A ground-state bootstrap for a spin-½ chain of period two with YXY, XZ, YY and Z terms

Each cell n ∈ ℤ has two spins ½, with Pauli matrices (Xₙ, Yₙ, Zₙ) and (X′ₙ, Y′ₙ, Z′ₙ), and

H = Σₙ [−Y′ₙXₙ₊₁Y′ₙ₊₁ − X′ₙZₙ₊₁ + 0.5 Y′ₙYₙ₊₁ − 0.5 Z′ₙ].

Without a trial state, bound ⟨Z′ₙ⟩ and the energy per cell, e, in every translation-invariant ground state.

Bounds are rounded outwards (lower ones down, upper ones up). Widths and percentages come from the printed bounds.

A ground state is stationary and no local operator A can lower its energy, so ⟨[H, A]⟩ = 0 and ⟨A†[H, A]⟩ ≥ 0. For example,

[H, Xₙ] = 2i(−X′ₙ₋₁Yₙ − 0.5Y′ₙ₋₁Zₙ),
[H, Zₙ] = 2i(0.5Y′ₙ₋₁Xₙ + Y′ₙ₋₁YₙY′ₙ),
[H, X′ₙ] = 2i(−0.5Y′ₙ − 0.5Z′ₙYₙ₊₁ + Y′ₙ₋₁XₙZ′ₙ + Z′ₙXₙ₊₁Y′ₙ₊₁),
[H, Z′ₙ] = 2i(0.5X′ₙYₙ₊₁ + Y′ₙZₙ₊₁ − Y′ₙ₋₁XₙX′ₙ − X′ₙXₙ₊₁Y′ₙ₊₁).

A semidefinite program over locally translation-invariant density matrices on five spins (ordered 1, 1′, 2, …) gives only ⟨Z′ₙ⟩ ≥ −1. Each line adds one equation, or the real part of one inequality, rescaled and with its strings translated to the origin. It was picked for its gain and brevity, from up to 12 violated ones tried at that step. Its value at the previous optimum and the program's new bound follow.
- A = X′₁ + 2iY′₁ − Z′₁Z₂: ⟨X₁ + 7Z′₁ + 2Y₁Y′₁ + 11X′₁Z₂ − Y′₁Y₂ + 6Y′₁X₂Y′₂⟩ ≥ 12 (was −7.00), and now ⟨Z′ₙ⟩ ≥ −0.214.
- A = Y′₁Z₂: ⟨X₁ − 2Z′₁ + 2Y₁Y′₁ + X′₁Z₂⟩ = 0 (was 1.84), and now ⟨Z′ₙ⟩ ≥ 0.018.
- A = Z₁Z′₁Y₂: ⟨Z₁X′₁ + Y′₁X₂Z′₂Y₃⟩ = 0 (was 0.89), and now ⟨Z′ₙ⟩ ≥ 0.035.
- A = Y₁Z′₁Z₂: ⟨Y₁Y′₁ + X′₁X₂Z′₂Z₃⟩ = 0 (was −0.51), and now ⟨Z′ₙ⟩ ≥ 0.057.

Starting afresh from ⟨Z′ₙ⟩ ≤ 1:
- A = 2Y′₁ − Z′₁Y₂ + 2iZ′₁Z₂: ⟨4X₁ − 2Z′₁ − 16X′₁Z₂ − Y′₁Y₂ − 10Y′₁X₂Y′₂ − 8Y′₁X₂Y′₂X₃ − 4Y′₁X₂Z′₂Y₃⟩ ≤ −16 (was −2.00), and now ⟨Z′ₙ⟩ ≤ 0.680.
- A = X′₁Y₂: ⟨2X₁ − Z′₁ − Y′₁Y₂ + 2Y′₁X₂Z′₂Y₃⟩ = 0 (was −1.76), and now ⟨Z′ₙ⟩ ≤ 0.657.
- A = 2Z₂ − 2iY′₁X₂ + iZ′₁Y₂: ⟨4Z′₁ − 4X′₁Z₂ − 9Y′₁Y₂ − 4Z′₁X₂ + 10Y′₁X₂Y′₂⟩ ≥ 8 (was −0.92), and now ⟨Z′ₙ⟩ ≤ 0.570.
- A = 2Y′₁ + Y′₁X₂ + 2iZ′₁Z₂: ⟨4X₁ − 3Z′₁ − 16X′₁Z₂ + 3Y′₁Y₂ − 4Z′₁X₂ − 8Y′₁X₂Y′₂ + 4Y′₁X₂Z′₂Y₃⟩ ≤ −16 (was −13.99), and now ⟨Z′ₙ⟩ ≤ 0.518.

Starting afresh from e ≤ 1.868:
- A = Z′₁ − 2X₂ − 2iX′₁Y₂: ⟨4Z′₁ + 22X′₁Z₂ − 17Y′₁Y₂ + 16Z′₁X₂ + 12Y′₁X₂Y′₂ + 8Y′₁X₂Y₃⟩ ≥ 20 (was −53.59), and now e ≤ −0.157.
- A = 2Z₂ − 2iY′₁X₂ + iZ′₁Y₂: ⟨4Z′₁ − 4X′₁Z₂ − 9Y′₁Y₂ − 4Z′₁X₂ + 10Y′₁X₂Y′₂⟩ ≥ 8 (was −11.23), and now e ≤ −0.588.
- A = 2Y′₁ − Y₂ + 2iZ′₁Z₂: ⟨2Z′₁ + 9X′₁Z₂ + 4Y′₁Y₂ − 4Z′₁X₂ + 5Y′₁X₂Y′₂⟩ ≥ 8 (was −4.94), and now e ≤ −1.286.

The state may be averaged over complex conjugation and over the Pauli strings that commute with H, which settles many equations. With the remaining ones that fit the window (for single strings A within it), and the inequalities of all A on k adjacent spins, the bounds are as follows. Widths are those of e, relative to the estimate |e| ≈ 1.86109 from the trial state below.

spins | k | equations | ⟨Z′ₙ⟩ | e | width / |e| | time
4 | 1 | 3 | −0.429 to 0.905 | −2.156 to −0.499 | 89% | 0.1 s
5 | 2 | 17 | 0.167 to 0.300 | −1.8620 to −1.686 | 9.5% | 0.6 s
6 | 3 | 66 | 0.2279 to 0.2358 | −1.8619 to −1.8603 | 0.086% | 16 s

A matrix-product state of bond dimension 16 has ⟨Z′ₙ⟩ = 0.2318 and proves e ≤ −1.86109. On five spins:

conditions | ⟨Z′ₙ⟩
equations only | −0.768 to 0.768
equations, k = 1 | −0.278 to 0.756
equations, k = 2 | 0.167 to 0.300
e ≤ −1.86109 only | 0.176 to 0.334
equations, k = 2, e ≤ −1.86109 | 0.2291 to 0.2381

On five spins positivity alone gives e ≥ −1.8675, and commutators raise that to −1.8620, closing about 86% of its gap to −1.86109. Without a trial state, the best bounds are 0.2279 ≤ ⟨Z′ₙ⟩ ≤ 0.2358 and −1.8619 ≤ e ≤ −1.8603. They come from the first table's row for six spins. The programs' certificates are not printed.